An undecomino in the magnetic field B = 1.5

· · ■ ■ ·
· · ■ ■ ■
· · ■ ■ ■
■ ■ ■ · ·

These unit squares have the origin at the picture's lower left corner. Bound the lowest eigenvalue λ₁ of the continuum (−i∇ − A)², with curl A = B and hard walls.

Bounds, including that on |A|, are rounded outwards (lower ones down, upper ones up). Percentages come from the printed bounds.

The flux is 1.5×11/2π = 2.63 quanta. Take A = B(0.1x − 0.5y + 0.6, 0.5x − 0.1y − 1.2).

hull corner | A/B | squared
(4, 4) | (−1, 0.4) | 1.16
(2, 4) | (−1.2, −0.6) | 1.8
(0, 1) | (0.1, −1.3) | 1.7
(0, 0) | (0.6, −1.2) | 1.8
(3, 0) | (0.9, 0.3) | 0.9
(5, 1) | (0.6, 1.2) | 1.8
(5, 3) | (−0.4, 1) | 1.16

So |A| ≤ 1.35B, and by the triangle inequality no √λₙ moves faster than 1.35 per unit of B. If the bound so carried for level n exceeds Ritz value n − 1, Lehmann–Goerisch restores tight lower bounds below n. Each step thus spends at least one level. At B = 0, where Lehmann–Goerisch starts the chain from Liu's bound on a higher level, 2.6838 ≤ λ₁ ≤ 2.6841. Each row carries one bound to the next field, checks it against the Ritz value below it, and encloses λ₁ there.

at the old B | new B | carried bound | Ritz | λ₁
λ₂₁ ≥ 32.40 | 0.12 | (√32.40 − 0.162)² ≥ 30.58 | λ₂₀ ≤ 30.01 | 2.685 to 2.686
λ₁₉ ≥ 29.44 | 0.19 | (√29.44 − 0.0945)² ≥ 28.42 | λ₁₈ ≤ 28.16 | 2.688 to 2.689
λ₁₇ ≥ 27.53 | 0.3 | (√27.53 − 0.1485)² ≥ 25.99 | λ₁₆ ≤ 25.77 | 2.694 to 2.695
λ₁₆ ≥ 25.62 | 0.35 | (√25.62 − 0.0675)² ≥ 24.94 | λ₁₅ ≤ 24.75 | 2.698 to 2.699
λ₁₅ ≥ 24.58 | 0.45 | (√24.58 − 0.135)² ≥ 23.25 | λ₁₄ ≤ 22.92 | 2.707 to 2.708
λ₁₄ ≥ 22.77 | 0.61 | (√22.77 − 0.216)² ≥ 20.75 | λ₁₃ ≤ 20.55 | 2.727 to 2.728
λ₁₃ ≥ 20.49 | 0.66 | (√20.49 − 0.0675)² ≥ 19.88 | λ₁₂ ≤ 19.76 | 2.734 to 2.735
λ₁₂ ≥ 19.65 | 0.74 | (√19.65 − 0.108)² ≥ 18.70 | λ₁₁ ≤ 18.63 | 2.747 to 2.748
λ₁₁ ≥ 18.54 | 0.84 | (√18.54 − 0.135)² ≥ 17.39 | λ₁₀ ≤ 17.27 | 2.766 to 2.767
λ₁₀ ≥ 17.19 | 1.03 | (√17.19 − 0.2565)² ≥ 15.12 | λ₉ ≤ 14.98 | 2.807 to 2.808
λ₉ ≥ 14.91 | 1.14 | (√14.91 − 0.1485)² ≥ 13.78 | λ₈ ≤ 13.72 | 2.834 to 2.836
λ₈ ≥ 13.66 | 1.23 | (√13.66 − 0.1215)² ≥ 12.77 | λ₇ ≤ 12.68 | 2.859 to 2.860
λ₇ ≥ 12.62 | 1.35 | (√12.62 − 0.162)² ≥ 11.49 | λ₆ ≤ 11.37 | 2.894 to 2.896
λ₆ ≥ 11.33 | 1.46 | (√11.33 − 0.1485)² ≥ 10.35 | λ₅ ≤ 10.23 | 2.930 to 2.931
λ₅ ≥ 10.15 | 1.5 | (√10.15 − 0.054)² ≥ 9.808 | λ₄ ≤ 9.392 | 2.94370 to 2.94398

After 15 steps with 1376 quintic functions (5.5 s), 2.94370 ≤ λ₁ ≤ 2.94398, a width of 0.11% of the magnetic shift, which is about 2.94398 − 2.6838 = 0.26018. Also 5.238 ≤ λ₂ ≤ 5.239 and 7.132 ≤ λ₃ ≤ 7.135. The Landau bound λ₁ ≥ B reaches 51% of λ₁, and the diamagnetic bound, which is the field-free 2.6838, reaches 91%. Uncertified, the field-free state has the position covariance C ≈ [0.267, −0.045; −0.045, 0.275], so its shift B² det C/tr C ≈ 0.296 in the best linear gauge is 1.14 times the true one.